The vorticity at which a superconducting ring nucleates in a non-uniform field

The linearized Ginzburg–Landau operator H = (−i∇ − A)² − 16r² acts on the continuum ring 1/2 < r < 1, with ∂ψ/∂r = 0 at r = 1/2 and ∂ψ/∂r = 0 at r = 1. The field is B = 10 − 8r², in the hole too, plus a line of 0.5 flux quanta at the centre, so A_φ = 0.5/r + 5r − 2r³. Which angular factor e^(imφ) has the lowest level E, and what is E?

Bounds are rounded outwards (lower ones down, upper ones up). Gaps come from the printed numbers.

The enclosed flux is Φ = 0.5 + 5r² − 2r⁴ quanta, and sector m has the potential (m − Φ)²/r² − 16r². Since 1.625 ≤ Φ ≤ 3.5, any m < 1 or m > 4 has a higher potential everywhere than the nearer of those two, and can't be lowest. Put r = 1/2 + ½x and call the radial function f(x). For f > 0 obeying the boundary conditions, a sector's lowest level lies within the range of Hf/f (Barta). When its numerator and denominator are expanded in x^j(1 − x)^(n − j), with n the larger degree, Hf/f is a weighted mean of the ratios of their coefficients. Numerical solutions suggest separating the sectors at −9.2.

m = 3: Hf = [−(64 + 128x + 64x²)f″ − (64 + 64x)f′ + (57 − 608x − 216x² − 40x³ − 154x⁴ − 64x⁵ + 8x⁶ + 8x⁷ + x⁸)f]/(16 + 32x + 16x²), with f′(1) = 0 and f′(0) = 0.
  f = 5 + 8x² − 10x³ + 7x⁴ − 4x⁵ + x⁶, f′ = 16x − 30x² + 28x³ − 20x⁴ + 6x⁵,
  Hf/f = (−739 − 2272x + 1552x² − 7298x³ + 6413x⁴ − 788x⁵ − 2119x⁶ + 1044x⁷ − 425x⁸ + 112x⁹ + 86x¹⁰ − 50x¹¹ − 17x¹² + 4x¹³ + x¹⁴)/(80 + 160x + 208x² + 96x³ − 80x⁴ − 32x⁷ + 16x⁸).
The ratios are −739/80 ≈ −9.24, −12618/1280 ≈ −9.86, −95233/9568 ≈ −9.95, −434886/44192 ≈ −9.84, −1360964/140544 ≈ −9.68, −3100566/324800 ≈ −9.55, −5299837/561360 ≈ −9.44, −6888872/735904 ≈ −9.36, −6827508/734336 ≈ −9.30, −5128424/554432 ≈ −9.25, −2874396/311440 ≈ −9.23, −1167360/126080 ≈ −9.26, −325520/34736 ≈ −9.37, −55968/5824 ≈ −9.61, −4496/448 ≈ −10.04, all below −9.2.

m = 1: Hf = [−(64 + 128x + 64x²)f″ − (64 + 64x)f′ − (39 + 96x + 88x² + 168x³ + 186x⁴ + 64x⁵ − 8x⁶ − 8x⁷ − x⁸)f]/(16 + 32x + 16x²).
  f = 4 + 3x² − 2x³, f′ = 6x − 6x²,
  Hf/f = (−540 − 768x + 683x² + 270x³ − 816x⁴ − 584x⁵ − 190x⁶ + 212x⁷ + 156x⁸ + 8x⁹ − 13x¹⁰ − 2x¹¹)/(64 + 128x + 112x² + 64x³ − 16x⁴ − 32x⁵).
The ratios are −540/64 ≈ −8.44, −6708/832 ≈ −8.06, −36697/4912 ≈ −7.47, −117243/17392 ≈ −6.74, −244428/41008 ≈ −5.96, −352124/67504 ≈ −5.22, −362668/78992 ≈ −4.59, −272580/65552 ≈ −4.16, −149904/37712 ≈ −3.97, −58160/14288 ≈ −4.07, −14160/3200 ≈ −4.43, −1584/320 ≈ −4.95, all above −9.2.

m = 2: Hf = [−(64 + 128x + 64x²)f″ − (64 + 64x)f′ − (55 + 352x + 152x² + 104x³ + 170x⁴ + 64x⁵ − 8x⁶ − 8x⁷ − x⁸)f]/(16 + 32x + 16x²).
  f = 10 + 6x² − 5x³ + 2x⁴ − x⁵, f′ = 12x − 15x² + 8x³ − 5x⁴,
  Hf/f = (−1318 − 3904x − 122x² − 2301x³ − 130x⁴ + 447x⁵ − 372x⁶ + 490x⁷ + 142x⁸ + 50x⁹ + 46x¹⁰ + 3x¹¹ − 6x¹² − x¹³)/(160 + 320x + 256x² + 112x³ − 32x⁴ − 32x⁵ − 16x⁷).
The ratios are −1318/160 ≈ −8.24, −21038/2400 ≈ −8.77, −149774/16576 ≈ −9.04, −638255/69808 ≈ −9.14, −1831100/199968 ≈ −9.16, −3753144/411280 ≈ −9.13, −5671512/624512 ≈ −9.08, −6409076/708432 ≈ −9.05, −5420528/599936 ≈ −9.04, −3388320/374288 ≈ −9.05, −1519520/167040 ≈ −9.10, −461488/50432 ≈ −9.15, −84544/9216 ≈ −9.17, −6976/768 ≈ −9.08, all above −9.2.

m = 4: Hf = [−(64 + 128x + 64x²)f″ − (64 + 64x)f′ + (297 − 864x − 280x² + 24x³ − 138x⁴ − 64x⁵ + 8x⁶ + 8x⁷ + x⁸)f]/(16 + 32x + 16x²).
  f = 4 + 9x² − 6x³, f′ = 18x − 18x²,
  Hf/f = (36 − 4608x + 5009x² − 6006x³ + 2112x⁴ + 1640x⁵ − 1354x⁶ + 284x⁷ + 460x⁸ + 24x⁹ − 39x¹⁰ − 6x¹¹)/(64 + 128x + 208x² + 192x³ − 48x⁴ − 96x⁵).
The ratios are 36/64 ≈ 0.56, −4212/832 ≈ −5.06, −39091/5008 ≈ −7.81, −162345/18384 ≈ −8.83, −406692/45456 ≈ −8.95, −682036/78864 ≈ −8.65, −796948/97200 ≈ −8.20, −653052/84528 ≈ −7.73, −367824/50544 ≈ −7.28, −134704/19696 ≈ −6.84, −28272/4480 ≈ −6.31, −2448/448 ≈ −5.46, all above −9.2.

So the ground state has m = 3. Polynomials fitted to flatten Hf/f about the numerical energies, checked exactly, for it and for m = 2, which lies about 0.454 higher:
degree | E ≥ | E ≤ | m = 2 level ≥ | ≤ | E's gap/splitting | seconds
3 | −11.0 | −7.1 | −9.50 | −8.65 | 8.6 | 0.01
4 | −10.5 | −8.4 | −9.51 | −8.57 | 4.6 | 0.02
6 | −9.58 | −9.44 | −9.072 | −9.039 | 0.31 | 0.02
8 | −9.516 | −9.505 | −9.0573 | −9.0549 | 0.024 | 0.03
11 | −9.51047 | −9.51033 | −9.056156 | −9.056130 | 3.1e-4 | 0.04
15 | −9.51040231 | −9.51040200 | −9.056143260 | −9.056143214 | 6.8e-7 | 0.07

The candidate sectors' lowest levels are about −5.188 (m = 1), −9.056 (m = 2), −9.510 (m = 3) and −6.887 (m = 4).

The lowest sector as B is scaled, with the flux line fixed:
factor | m | lower | upper
0.3 | 1 | −10.1966 | −10.1965
0.55 | 2 | −9.9272 | −9.9271
0.85 | 2 | −9.7140 | −9.7139
1 | 3 | −9.5105 | −9.5104
1.1 | 3 | −9.5713 | −9.5712
So E is lower at factor 1.1 than at 1, although the field is stronger.